Barta and Temple with polynomials for a linear-plus-quadratic potential in a disc

(a) A particle in the unit disc, with ψ = 0 on the boundary, has H = −∇² + V with V = 8r² − 4r (ħ²/2m = 1). E₀ is its lowest energy with angular momentum ℓ = 1. Enclose E₀.
(b) As in (a), with V = 8r² − 8r.

Bounds are rounded outwards (lower ones down, upper ones up), the second level without V is rounded down, and energy variances are rounded up. Gaps and percentages come from the rounded numbers as printed.

(a) Writing ψ = re^(iθ)f(r) makes f a radial function in 4 dimensions, with ∇²f = f″ + 3f′/r and weight r³.

If f > 0 inside, Barta's inequality gives E₀ ≥ inf U, where U = Hf/f.

For f = (1 − r)(1 − r/2) = 1 − 3r/2 + r²/2, Hf = 9/(2r) − 4 − 4r + 14r² − 14r³ + 4r⁴, and
  r(2 − r)(1 − r)(U − 947/75) = 9 − 2494r/75 + 747r²/25 + 1153r³/75 − 28r⁴ + 8r⁵ = (r − 3/5)²[8r(r − 23/20)² + (25 − 121r/6)] + 371r/1875 ≥ 0
so E₀ ≥ 947/75 > 12.626.

For f = (1 − r)(1 + r/3 − 2r²/3) = 1 − 2r/3 − r² + 2r³/3, Hf = 2/r + 8 − 14r + 32r²/3 − 4r³/3 − 32r⁴/3 + 16r⁵/3, and
  r(1 + r)(3 − 2r)(U − 348/25) = 6 − 294r/25 − 648r²/25 + 1196r³/25 + 16r⁴ − 16r⁵ = (r − 1/2)²[r(1 − r)(16 + 16r) + 896r/25 + 573/25] + 3(r − 3/10)² ≥ 0
so E₀ ≥ 348/25 = 13.92.

Without V the second level of this sector is j² > 49, with j the second zero of the Bessel function of order 1. As
  V + 1/2 = 1/2 − 4r + 8r² = 8(r − 1/4)² ≥ 0
H's second level is E₁ ≥ 49 − 1/2 > 48 = ρ. If E₁ ≥ ρ, then (H − E₀)(H − ρ) ≥ 0, so a state of mean energy η < ρ and variance σ² gives Temple's bounds η − σ²/(ρ − η) ≤ E₀ ≤ η.

For f = 1 − r/3 − 5r²/3 + r³, (H − 15)f = 1/r − 5/3 − 14r + 103r²/3 − 11r³ − 52r⁴/3 + 8r⁵. Averaging over the normalized measure, ⟨rⁿ⟩ = 4/(n + 4). Then
  ‖f‖² = ⟨1 − 2r/3 − 29r²/9 + 28r³/9 + 19r⁴/9 − 10r⁵/3 + r⁶⟩ = 1 − 8/15 − 58/27 + 16/9 + 19/18 − 40/27 + 2/5 = 19/270
  (f, (H − 15)f) = ⟨1/r − 2 − 136r/9 + 385r²/9 − 7r³/9 − 764r⁴/9 + 598r⁵/9 + 137r⁶/9 − 92r⁷/3 + 8r⁸⟩ = 4/3 − 2 − 544/45 + 770/27 − 4/9 − 382/9 + 2392/81 + 274/45 − 368/33 + 8/3 = 8/891
  ‖(H − 15)f‖² = ⟨1/r² − 10/(3r) − 227/9 + 346r/3 + 536r²/9 − 2878r³/3 + 14045r⁴/9 − 890r⁵/3 − 11639r⁶/9 + 2792r⁷/3 + 1120r⁸/9 − 832r⁹/3 + 64r¹⁰⟩ = 2 − 40/9 − 227/9 + 1384/15 + 1072/27 − 11512/21 + 14045/18 − 3560/27 − 23278/45 + 11168/33 + 1120/27 − 256/3 + 128/7 = 751/6930
so η = 15 + (8/891)/(19/270) = 9485/627 and σ² = (751/6930)/(19/270) − (80/627)² < 1.53. Thus E₀ ≥ 9485/627 − 1.53/(48 − 9485/627) > 15.081.

So 15.081 ≤ E₀ ≤ 15.128, a gap of 0.32% of the kinetic energy (14.7). Numerically (uncertified) E₀ ≈ 15.1206. On the same scale the lower bounds 12.626, 13.920 and 15.081 miss it by 17%, 8.2% and 0.27%, and the upper by 0.050%.

(b) For f = (1 − r)(1 − r/2) = 1 − 3r/2 + r²/2, Hf = 9/(2r) − 4 − 8r + 20r² − 16r³ + 4r⁴, and
  r(2 − r)(1 − r)(U − 31/3) = 9 − 86r/3 + 15r² + 89r³/3 − 32r⁴ + 8r⁵ = (r − 2/3)²[8r(r − 4/3)² + (1082/57 − 149r/9)] + (1225/513)(r − 17/35)² ≥ 0
so E₀ ≥ 31/3 > 10.33.

For f = (1 − r)(1 + r/3 − 2r²/3) = 1 − 2r/3 − r² + 2r³/3, Hf = 2/r + 8 − 18r + 40r²/3 + 8r³/3 − 40r⁴/3 + 16r⁵/3, and
  r(1 + r)(3 − 2r)(U − 47/4) = 6 − 21r/4 − 143r²/4 + 79r³/2 + 24r⁴ − 16r⁵ = r(r − 1/2)²[(1 − r)(8 + 16r) + 87/2] + (55/4)(r − 29/44)² + 19/704 ≥ 0
so E₀ ≥ 47/4 = 11.75.

As
  V + 2 = 2 − 8r + 8r² = 8(r − 1/2)² ≥ 0
H's second level is E₁ ≥ 49 − 2 = 47 = ρ.

For f = 1 − 3r/2 + r²/2, (H − 13)f = 9/(2r) − 17 + 23r/2 + 27r²/2 − 16r³ + 4r⁴. Averaging over the normalized measure, ⟨rⁿ⟩ = 4/(n + 4). Then
  ‖f‖² = ⟨1 − 3r + 13r²/4 − 3r³/2 + r⁴/4⟩ = 1 − 12/5 + 13/6 − 6/7 + 1/8 = 29/840
  (f, (H − 13)f) = ⟨9/(2r) − 95/4 + 157r/4 − 49r²/4 − 61r³/2 + 139r⁴/4 − 14r⁵ + 2r⁶⟩ = 6 − 95/4 + 157/5 − 49/6 − 122/7 + 139/8 − 56/9 + 4/5 = 19/2520
  ‖(H − 13)f‖² = ⟨81/(4r²) − 153/r + 785/2 − 539r/2 − 1883r²/4 + 1781r³/2 − 1287r⁴/4 − 340r⁵ + 364r⁶ − 128r⁷ + 16r⁸⟩ = 81/2 − 204 + 785/2 − 1078/5 − 1883/6 + 3562/7 − 1287/8 − 1360/9 + 728/5 − 512/11 + 16/3 = 4577/5544
so η = 13 + (19/2520)/(29/840) = 1150/87 and σ² = (4577/5544)/(29/840) − (19/87)² < 23.9. Thus E₀ ≥ 1150/87 − 23.9/(47 − 1150/87) > 12.51.

So 12.51 ≤ E₀ ≤ 13.22, a gap of 4.8% of the kinetic energy (14.7). Numerically (uncertified) E₀ ≈ 12.928. On the same scale the lower bounds 10.33, 11.75 and 12.51 miss it by 18%, 8.0% and 2.8%, and the upper by 2.0%.